Ground-state energy of a 3:1:1 mixture of point ions with Z = 1, 6 and 8 in 2 dimensions

Classical point ions of the species P, Q and R, with charges Z = 1, 6 and 8, fill a plane in the proportions 3:1:1. The pair energy is Z_i Z_j/r. A rigid background of charge density −1 neutralizes them, so a formula unit takes the area 17. Bound E₀, the infimum of the energy per formula unit P₃QR over all periodic arrangements, with any cell.

Bounds are rounded outwards (lower ones down, upper ones up). Gaps and other differences come from the printed bounds.

Write 1/r = ∫ exp(−τr²) dτ/√(πτ). Each Gaussian is nonnegative and so is its transform, so it contributes at least the larger of 0 and ½[17π/τ − 103], from the mean density and ΣZ² = 103, before the background removes the first term. They cross at τ = (17/103)π. Integrating gives Onsager's smearing bound, E₀ ≥ −2 × 103 × √(17/103) ≥ −83.69.

Neutral crystals can coexist as thick slabs, and their energies add. The table gives Ewald energies per particle. It has the pure crystals and the best compounds tried (overall or for this composition), whose free parameters are tuned within a range.
formula | structure type | if unmixed | change | value, at most
P | triangular | – | – | −1.96051
Q | triangular | – | – | −28.81357
R | triangular | – | – | −44.36140
PQ | checkerboard | −15.38704 | −0.081 | −15.46784
P₂Q | double rows (b/a = 2.41) | −10.91153 | −0.083 | −10.99491
P₂R | double rows (b/a = 2.2) | −16.09414 | −0.13 | −16.22034
P₂R | centred honeycomb | −16.09414 | −0.12 | −16.21114
P₄Q | squares in squares | −7.33112 | −0.067 | −7.39786
P₄R | squares in squares | −10.44069 | −0.11 | −10.55333
P₆Q | triangles in triangles | −5.79666 | −0.052 | −5.84901
P₆R | triangles in triangles | −8.01778 | −0.11 | −8.13177
The lowest combination with the right composition is PQ + P₂R, with E ≤ −79.5967. Here PQ is p4mm with a = 2.646, P at (0, 0), Q at (1/2, 1/2). Here P₂R is c2mm with a = 3.019 and b/a = 2.195, P at (0, 0.294), R at (0, 0).

More generally, replace each pair energy by a smooth h_ij(r) that is no larger. If the matrix of Fourier transforms ĥ_ij(k) is positive semidefinite, the sum of h over all pairs and self-pairs is a sum of squares over k, so keeping k = 0 alone gives E₀ ≥ [Σ n_i n_j ∫(h_ij − v_ij)/17 − Σ n_i h_ii(0)]/2, where n = 3, 1, 1 and v_ij is the true pair energy. A semidefinite program takes h_ij as a Gaussian-smoothed pair energy plus a polynomial in r² times a Gaussian, and interval arithmetic verifies it. Its dual is the relaxed optimum, a set of neighbour shells (uncertified, and counted only above 0.02 neighbours) that no crystal need have. The table has the nearest shell of the pairs with R. Gaps are relative to the size of the upper bound.
method | R around P | R around Q | R around R | lower bound | gap | seconds (per Gaussian width)
Gaussians | – | – | – | −83.69 | 5.1% | –
degree 3 | 1.16 at 2.11 | 7.95 at 3.10 | – | −79.843 | 0.31% | 1.3
degree 7 | 2.27 at 2.06 | 1.01 at 2.87 | 2.33 at 3.14 | −79.6687 | 0.090% | 1.9
degree 15 | 1.95 at 2.05 | 3.34 at 2.85 | 3.9 at 4.00 | −79.6532 | 0.071% | 3.5
degree 25 | 1.94 at 2.05 | 3.34 at 2.85 | 3.73 at 4.00 | −79.6530 | 0.071% | 6.5
So −79.6530 ≤ E₀ ≤ −79.5967. For comparison, PQ has 4 P around P at 2.65, 4 Q around P at 1.87 and 4 Q around Q at 2.65; P₂R has 2 P around P at 1.62, 1 R around P at 1.95 and 2 R around R at 3.02.

Do the species mix? For one species with Z = 1 at density 1, the same method proves an energy ε of at least −1.9605158 per particle. By scaling, a fully separated state, whatever its crystals, has E ≥ Σ n Z^(3/2) ε ≥ −79.0566, and the pure crystals above give E ≤ −79.0565. The combination above is lower, so mixing saves between 0.5401 and 0.5965 per formula unit.